Testing a trial state with one node for a three-term power-law potential on the half-line

(a) A particle on the half-line x > 0, with ψ(0) = 0, has H = −d²/dx² + V with V = x² − 4/x + 2/x² (ħ²/2m = 1). E₀ < E₁ < … are its levels. Writing ψ = xf(x) makes f a radial function in 3 dimensions, with ∇²f = f″ + 2f′/x and weight x². The state f = (x − 5/4)φ with φ = x² e^(−3x) has as many nodes as the eigenfunction of E₁, and mean energy C. Prove or refute the claim E₁ ≤ C.
(b) As in (a), with V = x² − 10/x + 2/x², f = (x − 4/5)φ and φ = x e^(−3x).

Bounds are rounded outwards (lower ones down, upper ones up), and C is rounded towards E₁. Gaps and percentages come from the rounded numbers as printed.

(a) The variational principle covers the trial state only if it is orthogonal to the exact lowest state. Here f′/φ = −3x + 27/4 − 5/(2x). Averaging over the normalized φ², ⟨xⁿ⁺¹⟩/⟨xⁿ⟩ = (n + 7)/6, so ⟨1/x²⟩ = 6/5, ⟨1/x⟩ = 1, ⟨x⟩ = 7/6, ⟨x²⟩ = 14/9, ⟨x³⟩ = 7/3 and ⟨x⁴⟩ = 35/9. Then
  norm = ⟨x² − 5x/2 + 25/16⟩ = 14/9 − 35/12 + 25/16 = 29/144
  kinetic = ⟨9x² − 81x/2 + 969/16 − 135/(4x) + 25/(4x²)⟩ = 14 − 189/4 + 969/16 − 135/4 + 15/2 = 17/16
  potential = ⟨x⁴ − 5x³/2 + 25x²/16 − 4x + 12 − 45/(4x) + 25/(8x²)⟩ = 35/9 − 35/6 + 175/72 − 14/3 + 12 − 45/4 + 15/4 = 23/72
so C = (17/16 + 23/72)/(29/144) = 199/29 > 6.86.

Let ξ = P exp(−∫W dx) have one node in x > 0. States that vanish at ξ's node form a subspace of codimension one, on which Barta's argument works on each side, so E₁ ≥ inf U with U = Hξ/ξ = V + div W − W² + (2WP′ − ∇²P)/P and div W = W′ + 2W/x. W is chosen to cancel the pole, and primes mean d/dx. Take P = x − 4/3 and W = x − 7/(9x). Then
  2WP′ − ∇²P = 2x − 32/(9x) = (2 + 8/(3x))(x − 4/3)
  V + div W − W² = 41/9 − 4/x + 50/(81x²)
  U = 59/9 − 4/(3x) + 50/(81x²)
  x²(U − 35/6) = 13x²/18 − 4x/3 + 50/81 = (13/18)(x − 12/13)² + 2/1053 ≥ 0
so E₁ ≥ 35/6 > 5.83.

A second Ritz value is always an upper bound. Take φ = x^(5/2) e^(−3x) and the orthogonal χ = (x − 4/3)φ. Matrix elements are taken as (g, Hh) = ∫(g′h′ + Vgh). Averaging over the normalized φ², ⟨xⁿ⁺¹⟩/⟨xⁿ⟩ = (n + 8)/6, so ⟨1/x²⟩ = 6/7, ⟨1/x⟩ = 6/7, ⟨x⟩ = 4/3, ⟨x²⟩ = 2, ⟨x³⟩ = 10/3 and ⟨x⁴⟩ = 55/9. Then
  (φ, Hφ) = ⟨x² + 9 − 19/x + 33/(4x²)⟩ = 2 + 9 − 114/7 + 99/14 = 25/14
  (φ, Hχ) = ⟨x³ − 4x²/3 + 9x − 34 + 433/(12x) − 11/x²⟩ = 10/3 − 8/3 + 12 − 34 + 433/14 − 66/7 = 1/6
  (χ, Hχ) = ⟨x⁴ − 8x³/3 + 97x²/9 − 49x + 1067/12 − 562/(9x) + 44/(3x²)⟩ = 55/9 − 80/9 + 194/9 − 196/3 + 1067/12 − 1124/21 + 88/7 = 355/252
  ‖χ‖² = ⟨x² − 8x/3 + 16/9⟩ = 2 − 32/9 + 16/9 = 2/9
The Ritz values solve (E − 25/14)(E − 355/56) = 1/8, so E₀ ≤ 65/16 − √((255/112)² + 1/8) < 1.76 and E₁ ≤ 65/16 + √((255/112)² + 1/8) < 6.37. That is less than C, so the claim is true here.

So 5.83 ≤ E₁ ≤ 6.37, a gap of 12% of the spacing E₁ − E₀ (4.47). Numerically (uncertified) E₁ ≈ 6.119. On the same scale the lower bound misses it by 6.5%, and the upper by 5.6%.

(b) Here f′/φ = −3x + 22/5 − 4/(5x). Averaging over the normalized φ², ⟨xⁿ⁺¹⟩/⟨xⁿ⟩ = (n + 5)/6, so ⟨1/x²⟩ = 3, ⟨1/x⟩ = 3/2, ⟨x⟩ = 5/6, ⟨x²⟩ = 5/6, ⟨x³⟩ = 35/36 and ⟨x⁴⟩ = 35/27. Then
  norm = ⟨x² − 8x/5 + 16/25⟩ = 5/6 − 4/3 + 16/25 = 7/50
  kinetic = ⟨9x² − 132x/5 + 604/25 − 176/(25x) + 16/(25x²)⟩ = 15/2 − 22 + 604/25 − 264/25 + 48/25 = 51/50
  potential = ⟨x⁴ − 8x³/5 + 16x²/25 − 10x + 18 − 48/(5x) + 32/(25x²)⟩ = 35/27 − 14/9 + 8/15 − 25/3 + 18 − 72/5 + 96/25 = −418/675
so C = (51/50 − 418/675)/(7/50) = 541/189 > 2.86.

The Kratzer potential V₀ = 2/x² − 16/x has levels eₙ = −64/(n + 2)². Since
  x(V − V₀ − 31/5) = x³ − 31x/5 + 6 = x(x − 4/3)² + (8/3)(x − 3/2)² + x/45 ≥ 0
min–max gives E₁ ≥ −64/9 + 31/5 = −41/45.

Take φ = x^(3/2) e^(−3x) and the orthogonal χ = (x − 1)φ. Averaging over the normalized φ², ⟨xⁿ⁺¹⟩/⟨xⁿ⟩ = (n + 6)/6, so ⟨1/x²⟩ = 9/5, ⟨1/x⟩ = 6/5, ⟨x⟩ = 1, ⟨x²⟩ = 7/6, ⟨x³⟩ = 14/9 and ⟨x⁴⟩ = 7/3. Then
  (φ, Hφ) = ⟨x² + 9 − 19/x + 17/(4x²)⟩ = 7/6 + 9 − 114/5 + 153/20 = −299/60
  (φ, Hχ) = ⟨x³ − x² + 9x − 31 + 99/(4x) − 17/(4x²)⟩ = 14/9 − 7/6 + 9 − 31 + 297/10 − 153/20 = 79/180
  (χ, Hχ) = ⟨x⁴ − 2x³ + 10x² − 43x + 245/4 − 61/(2x) + 17/(4x²)⟩ = 7/3 − 28/9 + 35/3 − 43 + 245/4 − 183/5 + 153/20 = 17/90
  ‖χ‖² = ⟨x² − 2x + 1⟩ = 7/6 − 2 + 1 = 1/6
The Ritz values solve (E + 299/60)(E − 17/15) = 6241/5400, so E₀ ≤ −77/40 − √((367/120)² + 6241/5400) < −5.16 and E₁ ≤ −77/40 + √((367/120)² + 6241/5400) < 1.32. That is less than C, so the claim is true here.

So −0.92 ≤ E₁ ≤ 1.32, a gap of 35% of the spacing E₁ − E₀ (6.34). Numerically (uncertified) E₁ ≈ 1.102. On the same scale the lower bound misses it by 32%, and the upper by 3.4%.